OHe⁹⁺ at a bond length of 0.5, lowest π state: a two-sided bound from Temple's inequality, and the terms that raise the lower bound

An electron moves around two fixed nuclei on the z axis: A, of charge 8, at z = −0.25, and B, of charge 2, at z = 0.25. Its distances are a from A and b from B. E is the lowest level with angular momentum 1 about the z axis. In atomic units, without the constant Coulomb energy between A and B,
  H = −∇²/2 + V, with V = −8/a − 2/b.
The task is to bound E from both sides, without a basis set. Proved bounds are rounded outwards at each step, starting from unrounded values. The window and the final percentages come from the printed energies, and a number after “at most” is rounded up.

Use the prolate spheroidal coordinates λ = 2(a + b) and μ = 2(a − b), and let p = λ² − μ², so that λ ≥ 1, −1 ≤ μ ≤ 1 and V = 24μ/p − 40λ/p. The lowest state is unique and has no nodes beyond those that its symmetry forces, so it is χ times a function of λ and μ, where χ = x + iy. As ∇²χ = 0, ∇²(χf) = χΔf, where Δf = ∇²f + 2∇χ·∇f/χ. Then
  |∇λ|² = 16(λ² − 1)/p, |∇μ|² = 16(1 − μ²)/p, ∇λ·∇μ = 0, Δλ = 64λ/p, Δμ = −64μ/p.

Let E₁ be the next level among states of this form, or the start of their continuum if there is none. On these states (H − E)(H − E₁) ≥ 0, as no level lies between. For a trial state with mean ⟨H⟩ < E₁ and variance σ² = ⟨H²⟩ − ⟨H⟩², that gives
  ⟨H⟩ − σ²/(E₁ − ⟨H⟩) ≤ E ≤ ⟨H⟩ (Temple's inequality).
E₁ may be replaced by a proved lower bound that is still above ⟨H⟩, but not by a variational estimate, which is too high. So first bound E₁ from below.

Give the nuclei shares κ₁ and κ₂ of the kinetic energy, with κ₁ + κ₂ = 1. The two parts are hydrogen-like, with levels −32/(κ₁n²) and −2/(κ₂n²) for n ≥ 2. At the best split, these add up to −(8/n₁ + 2/n₂)²/2. By Weyl's inequality, n₁ = n₂ = 2 bounds the lowest level, and n₁ = 3, n₂ = 2 the second. This proves E₁ ≥ −121/18 ≥ −6.73.

That argument ignores how much the two nuclei's lowest orbitals overlap. The Birman–Schwinger principle uses it. Let T = (k² − ∇²)/2. The eigenvalues of T⁻¹(1/a) are 1/(kn) for n ≥ 2, and the largest belongs to the Sturmian χ exp(−ka). So in the inner product ⟨f|T|g⟩,
  kT⁻¹(8/a + 2/b) ≤ 10/3 + (8Π₁ + 2Π₂)/6,
where Π₁ and Π₂ project on the two nuclei's Sturmians. Their overlap is O = (1 + w + w²/3) exp(−w), with w = 0.5k, so the second largest eigenvalue of 8Π₁ + 2Π₂ is Λ = 5 − √(9 + 16O²). At most one level lies below −k²/2 if 10/3 + Λ/6 ≤ k. Iterate, working from unrounded values and rounding k up:
  k | O | Λ | 10/3 + Λ/6
  3.67 | 0.6317 | 1.0778 | 3.5130
  3.52 | 0.6525 | 1.0236 | 3.5039
  3.51 | 0.6539 | 1.0199 | 3.5033
The condition holds at k = 3.51, which proves E₁ ≥ −6.17.

The better of these is E₁ ≥ −6.17. Now take ψ = χP exp(−S). For any function g,
  H(χg exp(−S)) = χ(Wg + ∇S·∇g − Δg/2) exp(−S), with W = V + ΔS/2 − |∇S|²/2.
The variance is the mean square of Hψ/ψ − ⟨H⟩, the deviation of the local energy. Each round shows how much of it lies in a few regions, but chooses its term by scanning a fixed list of 14 terms for P and 3 for S. A constant in a denominator is tried at two values, and the better is used. Terms are ranked by the lower bound that they give. The best term, one of the next four, the one with the lowest ⟨H⟩ and a few drawn at random are shortlisted and optimized more thoroughly, and the best of them is kept. A large variational calculation, which is no part of the proof, is done first to set the regions and the constants, to measure gains and to judge when to stop.
The tables below are only computed. Those of the shortlists use unrounded values, and leave out near-ties with the best. For each state that is kept, P is optimized again after S is rounded, and ⟨H⟩ and σ² are enclosed by quadrature with rigorous error bounds.

Start with S = 1.12λ + 0.84μ and P = 1. The local energy is
  W = −10.0352(λ² − 1)/p − 5.6448(1 − μ²)/p − 4.16λ/p − 2.88μ/p,
so its mean and variance follow from those of its terms, which are shown rounded:
  term | mean | covariances with the terms so far
  (λ² − 1)/p | 0.830017 | 0.01990
  (1 − μ²)/p | 0.169983 | −0.01990, 0.01990
  λ/p | 0.464809 | −0.02189, 0.02189, 0.03860
  μ/p | −0.071393 | 0.00336, −0.00336, −0.01594, 0.02065
Then ⟨H⟩ ≈ −11.01690 and σ² ≤ 0.127. Temple's correction is at most 0.127/4.84 ≤ 0.0263, which proves −11.0433 ≤ E ≤ −11.0169.

Round 1. Of five regions, which may overlap, those with the most variance are:
  region | probability | share of σ² | mean deviation there
  a < 0.25 | 6% | 19% | −0.02
  b < 0.3 | 2% | 43% | −1.0
  μ > 0.4 | 6% | 55% | −0.7
With S = αλ + βμ, some shortlisted terms for P have these values of ∇S·∇g − Δg/2:
  g = μ/λ: (16μ/λ³ + 16αμ/λ² + 16β/λ + 48μ/λ − 16αμ − 16βμ²/λ)/p
  g = λ²: (16 − 32αλ − 80λ² + 32αλ³)/p
  g = μ²: (−16 + 32βμ + 80μ² − 32βμ³)/p
  g = μ³: (48(3μ³ − μ) + 48β(μ² − μ⁴))/p
  g = μ⁴: (32(7μ⁴ − 3μ²) + 64β(μ³ − μ⁵))/p
With all the parameters optimized again for each shortlisted term:
  term | its coefficient | ⟨H⟩ | σ² | lower bound
  μ/λ in P | 0.038 | −11.015442 | 0.128 | −11.0418
  λ² in P | −0.0056 | −11.018337 | 0.115 | −11.0420
  μ² in P | 0.069 | −11.020290 | 0.0237 | −11.02518
  μ³ in P | −0.025 | −11.017625 | 0.108 | −11.0399
  μ⁴ in P | 0.035 | −11.018916 | 0.0771 | −11.0348
Keep μ² in P. Rounded, S = 1.117λ + 0.78μ and P = 1 + 0.07μ².
Then ⟨H⟩ ≈ −11.020281 and σ² ≤ 0.0239. Temple's correction is at most 0.0239/4.85 ≤ 0.00493, which proves −11.02522 ≤ E ≤ −11.02028.

Round 2. Of five regions, which may overlap, those with the most variance are:
  region | probability | share of σ² | mean deviation there
  a < 0.25 | 6% | 10% | −0.06
  λ > 4.06 | 8% | 33% | 0.31
  μ > 0.4 | 7% | 10% | −0.01
With S = αλ + βμ, some shortlisted terms for P have these values of ∇S·∇g − Δg/2:
  g = 1/(1 + λ): (16α(1 − λ²)/(1 + λ)² + 32λ/(1 + λ)² + 16(1 − λ²)/(1 + λ)³)/p
  g = μ⁶: (48(9μ⁶ − 5μ⁴) + 96β(μ⁵ − μ⁷))/p
  g = μ⁵: (160(2μ⁵ − μ³) + 80β(μ⁴ − μ⁶))/p
With all the parameters optimized again for each shortlisted term:
  term | its coefficient | ⟨H⟩ | σ² | lower bound
  λ² in P | −0.0068 | −11.022345 | 0.00688 | −11.02376
  1/(1 + λ) in P | −0.20 | −11.022681 | 0.00294 | −11.02329
  μ⁶ in P | −0.0029 | −11.020316 | 0.0233 | −11.02513
  μ⁵ in P | 0.0069 | −11.020331 | 0.0222 | −11.02491
Keep 1/(1 + λ) in P. Rounded, S = 1.15λ + 0.782μ and P = 1 + 0.063μ² − 0.2/(1 + λ).
Then ⟨H⟩ ≈ −11.0226932 and σ² ≤ 0.00296. Temple's correction is at most 0.00296/4.85 ≤ 6.11×10⁻⁴, which proves −11.023305 ≤ E ≤ −11.022693.

Round 3. Of five regions, which may overlap, those with the most variance are:
  region | probability | share of σ² | mean deviation there
  a < 0.25 | 6% | 13% | −0.009
  b < 0.3 | 2% | 39% | 0.02
  μ > 0.4 | 7% | 40% | −0.03
With all the parameters optimized again for each shortlisted term:
  term | its coefficient | ⟨H⟩ | σ² | lower bound
  μ² in S | 0.042 | −11.0226770 | 0.00274 | −11.023242
  μ/λ in P | no gain (meaning under about 1% of what is left to gain)
  μ⁴ in P | −0.0040 | −11.0226902 | 0.00262 | −11.023229
  μ³ in P | 0.010 | −11.0227290 | 6.65×10⁻⁴ | −11.022866
Keep μ³ in P. Rounded, S = 1.149λ + 0.787μ and P = 1 + 0.07μ² − 0.2/(1 + λ) + 0.0104μ³.
Then ⟨H⟩ ≈ −11.0227308 and σ² ≤ 6.67×10⁻⁴. Temple's correction is at most 6.67×10⁻⁴/4.85 ≤ 1.38×10⁻⁴, which proves −11.022869 ≤ E ≤ −11.022730.

Round 4. Of five regions, which may overlap, those with the most variance are:
  region | probability | share of σ² | mean deviation there
  b < 0.3 | 2% | 14% | 0.012
  λ > 4.06 | 7% | 43% | 0.058
  μ > 0.4 | 7% | 17% | 0.006
With S = αλ + βμ, some shortlisted terms for P have these values of ∇S·∇g − Δg/2:
  g = λ: (16α(λ² − 1) − 32λ)/p
  g = λ³: (48(λ − 3λ³) + 48α(λ⁴ − λ²))/p
  g = λμ: (16αμ(λ² − 1) + 16βλ(1 − μ²))/p
With all the parameters optimized again for each shortlisted term:
  term | its coefficient | ⟨H⟩ | σ² | lower bound
  λ in P | −0.043 | −11.0227782 | 3.10×10⁻⁴ | −11.022842
  μ⁴ in P | 0.0034 | −11.0227301 | 5.20×10⁻⁴ | −11.022837
  μ/λ in P | no gain
  λ³ in P | −0.00018 | −11.0227805 | 2.87×10⁻⁴ | −11.022840
  λμ in P | −0.0014 | −11.0227276 | 6.60×10⁻⁴ | −11.022864
  λ² in P | −0.0021 | −11.0227840 | 2.24×10⁻⁴ | −11.022830
Keep λ² in P. Rounded, S = 1.136λ + 0.787μ and P = 1 + 0.0705μ² − 0.165/(1 + λ) + 0.0105μ³ − 0.0021λ².
Then ⟨H⟩ ≈ −11.02278413 and σ² ≤ 2.26×10⁻⁴. Temple's correction is at most 2.26×10⁻⁴/4.85 ≤ 4.66×10⁻⁵, which proves −11.0228308 ≤ E ≤ −11.0227841.
In one more round, the computed lower bound comes within the search's tolerance of the large calculation's E, and the search stops without proving it.

The window is 4.7×10⁻⁵ wide, at most 4.3×10⁻⁶ of the binding energy below the continuum for this symmetry at 0. The large variational calculation gives E ≈ −11.0227912 and E₁ ≤ −5.57 (computed). So 85% of the window lies below E, and a better bound on E₁ could cut Temple's correction by at most 12%.